The one-dimensional soft-Coulomb model of [Be–He]²⁺

Four electrons on a continuous line repel by w(r) = 1/√(r² + 2.25), in atomic units. Fixed nuclei of charges 4 and 2 at x = −0.75 and 0.75 attract each with v(x) = −4/√((x + 0.75)² + 2.25) − 2/√((x − 0.75)² + 2.25). E is the lowest singlet, and E′ the second singlet. Nuclear repulsion is not included.

Bounds, including those on v and orbital energies, are rounded outwards (lower ones down, upper ones up). Gaps come from the printed numbers.

Cutting the line at ±13 with Neumann conditions can only lower E, and v ≥ −0.469 outside. With one, two, three or four electrons out there, their repulsion dropped and the rest bounded as below, the energy is at least −7.474 − 0.469 = −7.943, −5.899 − 2 × 0.469 = −6.837, −3.229 − 3 × 0.469 = −4.636 or −4 × 0.469 = −1.876. So a lower bound for |x| < 13 holds on the whole line, up to −7.943.

At the nuclei, v(−0.75) = −8/3 − 2/√4.5 = −3.609 and v(0.75) = −4/√4.5 − 4/3 = −3.219. Inside the cuts, orbitals 1 to 6 have energies of at least −3.229, −2.467, −1.870, −1.437, −1.127, −0.903. Dropping w gives E ≥ −2 × 3.229 − 2 × 2.467 = −11.392.

A preliminary trial state gives E ≤ −8.61. Bazley's inequality w ≥ P[P(w + c)⁻¹P]⁻¹P − c holds for any projection P and shift c > 0. If P keeps the orbital products with energy under the cutoff −8.61 + 6c, all others stay at or above −8.61, and a finite matrix gives the bound. Projected singly, the pairs in the orbitals (1,1,2,2), even or odd under exchange, would trade means for harmonic means:
pair | number | ⟨w⟩ | 1/⟨1/(w + 0.02)⟩ − 0.02
(1,1) even | 1 | 0.565 | 0.545
(1,2) odd | 3 | 0.490 − 0.059 ≈ 0.431 | 0.406
(1,2) even | 1 | 0.490 + 0.059 ≈ 0.549 | 0.523
(2,2) even | 1 | 0.464 | 0.412
First order is about −11.392 + 0.565 + 3 × 0.431 + 0.549 + 0.464 ≈ −8.521. The cutoff −8.49 keeps 47 singlets and gives −8.621. The best trial state's main configurations in the first eight orbitals have these uncertified weights.
orbitals | energy | in that matrix's lowest state | in the best trial state
(1,1,2,2) | −2 × 3.229 − 2 × 2.467 = −11.392 | 0.9080 | 0.9047
(1,1,2,4) | −2 × 3.229 − 2.467 − 1.437 = −10.362 | 0.0627 | 0.0645
(1,2,2,3) | −3.229 − 2 × 2.467 − 1.870 = −10.033 | 0.0212 | 0.0222
(1,1,3,3) | −2 × 3.229 − 2 × 1.870 = −10.198 | 0.0068 | 0.0069
(1,1,2,3) | −2 × 3.229 − 2.467 − 1.870 = −10.795 | 0.0005 | 0.0005
(1,1,2,6) | −2 × 3.229 − 2.467 − 0.903 = −9.828 | 0.0003 | 0.0003
(1,1,4,4) | −2 × 3.229 − 2 × 1.437 = −9.332 | 0.0002 | 0.0002
all others | – | 0.0003 | 0.0007

Rayleigh–Ritz with walls at ±13 gives upper bounds, and gaps are relative to w's effect, 2.78.
c | cutoff | Neumann states | lower | upper | gap | time
0.02 | −8.49 | 47 | −8.6204 | −8.6125 | 0.28% | 0.13 s
0.15 | −7.71 | 113 | −8.6157 | −8.6129 | 0.10% | 0.17 s
0.3 | −6.81 | 286 | −8.61419 | −8.61320 | 0.036% | 0.32 s
0.5 | −5.61 | 801 | −8.61360 | −8.61328 | 0.012% | 0.95 s
So −8.61360 ≤ E ≤ −8.61328. Removing electrons in turn (the least spin is lowest, by Lieb–Mattis) leaves [Be–He]³⁺ in [−7.47311, −7.47303], costing 1.14017 to 1.14057, then [Be–He]⁴⁺ in [−5.89877, −5.89876], costing 1.57426 to 1.57435, then [Be–He]⁵⁺ in [−3.22858, −3.22857], costing 2.67018 to 2.67020.

The same method encloses the other state.
state | bound without w (inside the cuts) | main orbitals and weight | lower | upper | minus E
second singlet | −10.795 | (1,1,2,3), 78% | −8.14081 | −8.14053 | [0.47247, 0.47307]

Moving the two nuclei gives:
distance | nuclear repulsion | that plus E | E′ − E
0.5 | 8w(0.5) = 5.0596 | [−3.87903, −3.87864] | [0.47818, 0.47978]
1 | 8w(1) = 4.4376 | [−4.3717, −4.3705] | [0.47718, 0.47935]
1.5 | 8w(1.5) = 3.771236 | [−4.84237, −4.84204] | [0.47247, 0.47307]
2 | 8w(2) = 3.2000 | [−5.17898, −5.17811] | [0.45844, 0.46009]
3 | 8w(3) = 2.3851 | [−5.49278, −5.49210] | [0.39748, 0.39882]
The total falls at each step outwards.